Which solvable potential comes closest to a sum of two powers?

In the continuum in three dimensions, H = −∇² + V(r) (ħ = 1, mass ½), with V(r) = r − 0.2/r. With n radial nodes, bound the levels (n = 0, ℓ = 1), (n = 1, ℓ = 0), (n = 0, ℓ = 2) and (n = 1, ℓ = 1) by pointwise comparison with solvable potentials. Errors, in brackets, are relative to the kinetic energy.

Bounds are rounded outwards (lower ones down, upper ones up). Errors and the gap come from the printed numbers.

Let U be V plus the centrifugal term. If U − W ≥ c everywhere, min–max puts each level above c plus W's level, and U − W ≤ c puts it below. Each c is proved in interval arithmetic, for rounded parameters. Only some of the forms tried are listed. On each side the last is the best, leaving aside any that barely improves on a simpler one. Errors are measured from the middle of the node count's interval.

For n = 0, ℓ = 1, U = r − 0.2/r + 2/r², and a validated node count gives 3.2579 < E < 3.2580, with a kinetic energy near 1.16.
- The Coulomb form, W = s(s − 1)/r² − b/r, has the level −b²/(2n + 2s)². With s = 2 and b = 4.09: W = 2/r² − 4.09/r and U − W ≥ 3.944, tightest at r ≈ 2.0. Adding −(4.09/4)² ≈ −1.046 gives E ≥ 2.89 (32%).
- The Pöschl–Teller form, W = α²s(s − 1)/sinh²(αr) − α²b(b + 1) sech²(αr), has the level −α²(b − s − 2n)² if b > s + 2n. With α = 0.25, s = 1.85 and b = 8.62: W = 0.09828125/sinh²(0.25r) − 5.182775 sech²(0.25r) and U − W ≥ 6.1019, tightest at r ≈ 1.3 and 2.9. Adding −(0.25·6.77)² ≈ −2.8646 gives E ≥ 3.237 (1.8%).
- From below, the search found no gain from moving s away from 2 in the Coulomb form.
- The oscillator form, W = s(s − 1)/r² + b²r², has the level b(4n + 2s + 1). With s = 2 and b = 0.478: W = 2/r² + 0.228484r² and U − W ≤ 1.005, tightest at r ≈ 2.3. Adding 0.478·5 ≈ 2.390 gives E ≤ 3.40 (12%).
- The trigonometric Rosen–Morse form, W = s(s − 1)α²/sin²(αr) − bα cot(αr), has the level −b²/(2n + 2s)² + α²(n + s)² inside a wall at π/α. With α = 0.48, s = 2.56 and b = 4.28: W = 0.92012544/sin²(0.48r) − 2.0544 cot(0.48r) and U − W ≤ 2.4901, tightest at r ≈ 1.3 and 2.9. Adding 1.2288² − (4.28/5.12)² ≈ 0.8112 gives E ≤ 3.302 (3.8%).
- From above, the search found no gain from moving s away from 2 in the oscillator form.
The gap is 5.6%. This is how far the two best curves lie from U:
r | 0.86 | 1.4 | 2.1 | 3 | 4
probability inside r | 2% | 14% | 48% | 85% | 98%
Pöschl–Teller, below | 0.0864 | 0.0017 | 0.0118 | 0.0003 | 0.0786
trigonometric Rosen–Morse, above | 0.1848 | 0.0041 | 0.0221 | 0.0003 | 0.2053

For n = 1, ℓ = 0, U = r − 0.2/r, and a validated node count gives 3.9702 < E < 3.9703, with a kinetic energy near 1.40.
- Pöschl–Teller, with α = 0.28, s = 0.89 and b = 7.82: W = −0.00767536/sinh²(0.28r) − 5.40743616 sech²(0.28r) and U − W ≥ 5.7883, tightest at r ≈ 0.54 and 3.4. Adding −(0.28·4.93)² ≈ −1.9055 gives E ≥ 3.882 (6.3%).
- Oscillator, with s = 1 and b = 0.424: W = 0.179776r² and U − W ≤ 1.32, tightest at r ≈ 2.8. Adding 0.424·7 ≈ 2.968 gives E ≤ 4.29 (23%).
- Trigonometric Rosen–Morse, with α = 0.53, s = 1.53 and b = 2.97: W = 0.22778181/sin²(0.53r) − 1.5741 cot(0.53r) and U − W ≤ 2.738, tightest at r ≈ 0.66 and 3.6. Adding 1.3409² − (2.97/5.06)² ≈ 1.453 gives E ≤ 4.20 (16%).

For n = 0, ℓ = 2, U = r − 0.2/r + 6/r², and a validated node count gives 4.1702 < E < 4.1703, with a kinetic energy near 1.44.
- Coulomb, with s = 3 and b = 6.89: W = 6/r² − 6.89/r and U − W ≥ 5.173, tightest at r ≈ 2.6. Adding −(6.89/6)² ≈ −1.319 gives E ≥ 3.85 (22%).
- Pöschl–Teller, with α = 0.19, s = 2.8 and b = 13.1: W = 0.181944/sinh²(0.19r) − 6.668031 sech²(0.19r) and U − W ≥ 7.9882, tightest at r ≈ 1.9 and 3.7. Adding −(0.19·10.3)² ≈ −3.8298 gives E ≥ 4.158 (0.85%).
- Oscillator, with s = 3 and b = 0.421: W = 6/r² + 0.177241r² and U − W ≤ 1.341, tightest at r ≈ 2.9. Adding 0.421·7 ≈ 2.947 gives E ≤ 4.29 (8.3%).
- Trigonometric Rosen–Morse, with α = 0.37, s = 3.81 and b = 7.23: W = 1.46566509/sin²(0.37r) − 2.6751 cot(0.37r) and U − W ≤ 3.107, tightest at r ≈ 1.9 and 3.5. Adding 1.4097² − (7.23/7.62)² ≈ 1.0870 gives E ≤ 4.194 (1.6%).

For n = 1, ℓ = 1, U = r − 0.2/r + 2/r², and a validated node count gives 4.8017 < E < 4.8018, with a kinetic energy near 1.66.
- Coulomb, with s = 2 and b = 6.9: W = 2/r² − 6.9/r and U − W ≥ 5.176, tightest at r ≈ 2.6. Adding −(6.9/6)² ≈ −1.323 gives E ≥ 3.85 (57%).
- Pöschl–Teller, with α = 0.2, s = 1.85 and b = 12.6: W = 0.0629/sinh²(0.2r) − 6.8544 sech²(0.2r) and U − W ≥ 7.8243, tightest at r ≈ 1.1 and 4.2. Adding −(0.2·8.75)² ≈ −3.0625 gives E ≥ 4.761 (2.5%).
- Oscillator, with s = 2 and b = 0.386: W = 2/r² + 0.148996r² and U − W ≤ 1.619, tightest at r ≈ 3.4. Adding 0.386·9 ≈ 3.474 gives E ≤ 5.10 (18%).
- Trigonometric Rosen–Morse, with α = 0.39, s = 2.79 and b = 6.03: W = 0.75960261/sin²(0.39r) − 2.3517 cot(0.39r) and U − W ≤ 3.3445, tightest at r ≈ 1.2 and 4.2. Adding 1.4781² − (6.03/7.58)² ≈ 1.5519 gives E ≤ 4.897 (5.7%).

By these comparisons, the step from (n = 0, ℓ = 1) up to (n = 1, ℓ = 0) is between 0.58 and 0.97, which proves their order.